Exactly solvable pieces for the mixed-spin (2, 1) Heisenberg model on a bond-depleted simple cubic lattice, J = (1/4, 1, 1/3)

Spins 2 (A sites) and 1 (B sites) sit on an infinite simple cubic lattice with 1/3 of its bonds removed. Its 3D cell has four sites (A1, A2, B1, B2), and A2(0,−1,0) is A2 shifted by (0,−1,0) cells. Each cell's eight bonds form three symmetry classes:
class 1, J₁ = 1/4: A1–A2(0,−1,0), A1–A2(0,0,1) (making chains)
class 2, J₂ = 1: A1–B1, A2–B2 (making dimers)
class 3, J₃ = 1/3: A1–B2, A1–B2(1,−1,0), A2–B1, A2–B1(−1,1,0) (making chains)
H = Σ J Sᵢ·Sⱼ counts each bond once, with ħ = 1. Bound the ground-state energy per site, e.

Decimal bounds are rounded outwards (lower ones down, upper ones up). Gaps and percentages come from the printed numbers.

Let cₖ be the mean of ⟨S·S⟩ over class k. The classes have 1/2, 1/2 and 1 bonds per site, so e = (1/8)c₁ + (1/2)c₂ + (1/3)c₃. An operator inequality on a small piece, averaged over its symmetry copies, constrains c₁, c₂ and c₃ in any state. Minimizing e under such constraints gives a lower bound. A piece's sites are numbered as listed, and a sum of spins shares its letter with its quantum number.

Single bonds allow −6 ≤ c₁ ≤ 4 for spins 2 and 2 and −3 ≤ c₂, c₃ ≤ 2 for spins 1 and 2, so e ≥ −13/4, with the optimum c = (−6, −3, −3).

Stars.
(a) On the two-arm star {B1, A1, A2}, K = S₂+S₃ and T = S₁+K give S₁·K = (1/2)T(T+1) − (1/2)K(K+1) − 1, with minimum −5 at (K, T) = (4, 3) (next −4 at (3, 2), then −3 at (2, 1)). Its bonds 1–2 (class 2) and 1–3 (class 3) give c₂ + c₃ ≥ −5, which the last optimum's −6 violates.
(b) On the three-arm star {A1, B1, A2(0,−1,0), A2(0,0,1)}, K = S₂+S₃+S₄ and T = S₁+K give S₁·K = (1/2)T(T+1) − (1/2)K(K+1) − 3, with minimum −12 at (K, T) = (5, 3) (next −10 at (4, 2), then −8 at (3, 1) and (5, 4)). Its bonds 1–3, 1–4 (class 1) and 1–2 (class 2) give 2c₁ + c₂ ≥ −12, which the last optimum's −15 violates.
By c₂ ≥ −3, (a) and (b), e = (5/48)c₂ + (1/3)(c₂ + c₃) + (1/16)(2c₁ + c₂) ≥ −5/16 − 5/3 − 3/4 = −131/48, now at c = (−9/2, −3, −2).

Complete multipartite pieces.
(c) On the square {B1, B2, A1, A2} (opposite corners first), K = S₁+S₂, L = S₃+S₄ and T = K+L give K·L = (1/2)T(T+1) − (1/2)L(L+1) − (1/2)K(K+1), with minimum −10 at (K, L, T) = (2, 4, 2) (next −8 at (2, 3, 1)). Its bonds 1–3, 2–4 (class 2) and 1–4, 2–3 (class 3) give 2c₂ + 2c₃ ≥ −10, which the last optimum's −10 just meets.
They gain nothing, as c = (−9/2, −3, −2) still satisfies the one inequality kept for these pieces.

Trial states give upper bounds.
Put B1 and B2 down and A1 and A2 up, reversing with each step along the first, second or third axis. Then 2 of 2, 2 of 2 and 4 of 4 bonds are antiparallel, so c = (−4, −2, −2) and e ≤ −13/6 < −2.1666.
On each antiparallel bond of class 2, with i up and j down, now apply exp(−2iθ SˣᵢSʸⱼ), and write s = sin θ, u = cos θ. These gates commute, and a partner of spin S shortens a site's mean spin by u^(2S). Summing 2S over a site's partners gives m = 2 (A1, A2) and 4 (B1, B2). With g = uᵐ⁻¹, a gated bond's ⟨S·S⟩ is multiplied by gᵢgⱼ + s(gᵢ + gⱼ), and any other's by u^(2S) for each partner that its ends don't share:
  c₁ = −4u⁴
  c₂ = −2u⁴ − 2su − 2su³
  c₃ = −2u⁶
At s = 0.19, c ≈ (−3.7164, −2.5909, −1.7911) and e ≤ −2.3570.

Each row keeps the pieces above it, except in the last column. Gaps run from the exact fractions above to the −2.3570 of the gated state, relative to its magnitude.
pieces added | inequalities kept for these pieces (the strongest for each left side) | e ≥ | gap | e ≥ from these and single bonds
single bonds | 6 | −3.2500 | 38% | −3.2500
stars | 13 | −2.7292 | 16% | −2.7292
complete multipartite pieces | 1 | −2.7292 | 16% | −2.9167
The last column also rests on:
  for complete multipartite pieces, e = (1/8)c₁ + (1/6)c₂ + (1/6)(2c₂ + 2c₃) ≥ −3/4 − 1/2 − 5/3 = −35/12
Of the inequalities kept in all rows together, eleven aren't printed above, as no bound in the table needs them.

So −2.7292 ≤ e ≤ −2.3570. The gated state leaves slack 0.4091 in c₂ ≥ −3, 0.6180 in (a) and 1.9763 in (b). Multiplied by 5/48, 1/3 and 1/16, that is 11%, 55% and 33% of the gap of 0.3722 (99% in all, owing to rounding). With e ≤ −2.3570, the inequalities above force −5.307 ≤ c₁ ≤ −1.522; c₂ ≤ −1.387; c₃ ≤ −0.883.